Lower bounds from smaller clusters, for charges (+3, −1, −1, −1) of masses (2, 1.5, 1, 1) in a plane

Four point charges move in a continuous plane, with H = Σ pᵢ²/2mᵢ + Σᵢ<ⱼ qᵢqⱼ/rᵢⱼ and ħ = 1. Particles 1 to 4 have charges +3, −1, −1, −1 and masses 2, 1.5, 1, 1. E is the bottom of the spectrum, at zero total momentum, with identical particles symmetric in space. Labels such as 12 name groups of particles. Bound E by splitting H.

Bounds are rounded outwards (lower ones down, upper ones up), with each ν in the sums over pairs rounded down. Gaps, and percentages of them, come from the printed numbers.

If H is split into pieces, E is at least the sum of their ground energies. An attraction −g/r with kinetic energy νk²/2, where the momentum k is conjugate to the separation, has the ground energy −2g²/ν. An isolated pair has ν = 1/mᵢ + 1/mⱼ:
attracting pairs | g | ν | energy alone
12 | 3 | 7/6 | −108/7
13, 14 | 3 | 1.5 | −12

Drop the repulsions (23, 24, 34) and divide each particle's kinetic energy equally among its attractions. Rounded down, the pairs get ν₁₂ = 5/6; ν₁₃ = ν₁₄ = 7/6, so E ≥ −2[9/(5/6) + 2 × 9/(7/6)] ≥ −52.458. Better, particle 1 gives 0.78 to 12, 0.11 to 13 and 0.11 to 14. Then ν₁₂ = 1.056; ν₁₃ = ν₁₄ = 1.055, and E ≥ −2[9/1.056 + 2 × 9/1.055] ≥ −51.169.

At zero total momentum p₁ can be eliminated, and any combination Σcₙpₙ with cⱼ − cᵢ = 1 (and c₁ = 0) is conjugate to the separation of i and j. A semidefinite program picks
k₁₂ = p₂ + 0.237p₃ + 0.237p₄, ν₁₂ = 1.105
k₁₃ = 0.147p₂ + p₃ + 0.156p₄, ν₁₃ = 1.403
k₁₄ = 0.147p₂ + 0.156p₃ + p₄, ν₁₄ = 1.403
To three decimals, Σνk² is 1.166p₂² + 1.499p₃² + 1.499p₄² + 1.001p₂·p₃ + 1.001p₂·p₄ + p₃·p₄, and twice the kinetic energy is 1.167p₂² + 1.5p₃² + 1.5p₄² + p₂·p₃ + p₂·p₄ + p₃·p₄. Unrounded, the latter minus the former is positive semidefinite. So E ≥ −2[9/1.105 + 2 × 9/1.403] ≥ −41.949.

A triple can also keep part of a repulsion. Each takes a positive part of the kinetic form, which fixes its three ν (rounded here, with their shares of the isolated values; the rest of each is spent in triples that lack that pair). Its energy is at least inf (hφ)/φ for its Hamiltonian h and any φ > 0 (Barta). Here log φ is a polynomial of 255 terms in compactified distances, and Bernstein expansions verify the infimum. With optimized shares:
123 (and likewise 124): potential −1.5/r₁₂ − 1.59/r₁₃ + 1/r₂₃, with ν₁₂ = 0.5796 (50%), ν₁₃ = 0.7678 (51%), ν₂₃ = 0.6560 (39%). Its pair 12 alone would have −7.764, and the triple is above −10.0048.
134: potential −1.41/r₁₃ − 1.41/r₁₄ + 1/r₃₄, with ν₁₃ = 0.7159 (48%), ν₁₄ = 0.7159 (48%), ν₃₄ = 0.7771 (39%). Its pair 13 alone would have −5.554, and the triple is above −7.3738.
So E ≥ −2 × 10.0048 − 7.3738 ≥ −27.384.

From above, 200 correlated Gaussians give E ≤ −26.700, in ball arithmetic. Relative to that energy:
pieces | E ≥ | gap | seconds
pairs, equal shares | −52.458 | 96% | –
pairs, tuned shares | −51.169 | 92% | –
pairs, mixed momenta | −41.949 | 57% | 0.02
triples | −27.384 | 2.6% | 66
Thus −27.384 ≤ E ≤ −26.700, from the row for triples. Triples close 96% of the gap that pairs leave.

The rest is uncertified. The triples' own trial energies add up to −27.168, so up to about 32% of their gap comes from bounding them, and the rest from the splitting. With the repulsions dropped, the best triples would give about −41.5. In the Gaussian state the repulsion is 8.28 (23, 24) and 3.36 (34), or 76% of the pairs' gap of 15.249. Each triple's mean in that state exceeds its bound. The last column is the loss, relative to |E|, of the best splitting without that triple and its copies.
triple | mean | excess, over all copies | loss without it
123 (×2) | −9.7729 | 0.4638 | 36%
134 | −7.1551 | 0.2187 | 14%

The relaxations' optimal ⟨1/r⟩, beside the Gaussian state's:
pairs | coupling | pairs' optimum | triples' optimum | Gaussians
12 | −3 | 10.9 | 9.2 | 9.20
13, 14 | −3 | 8.55 | 6.3 | 6.24
23, 24 | +1 | dropped | 3.9 | 4.14
34 | +1 | dropped | 3.1 | 3.36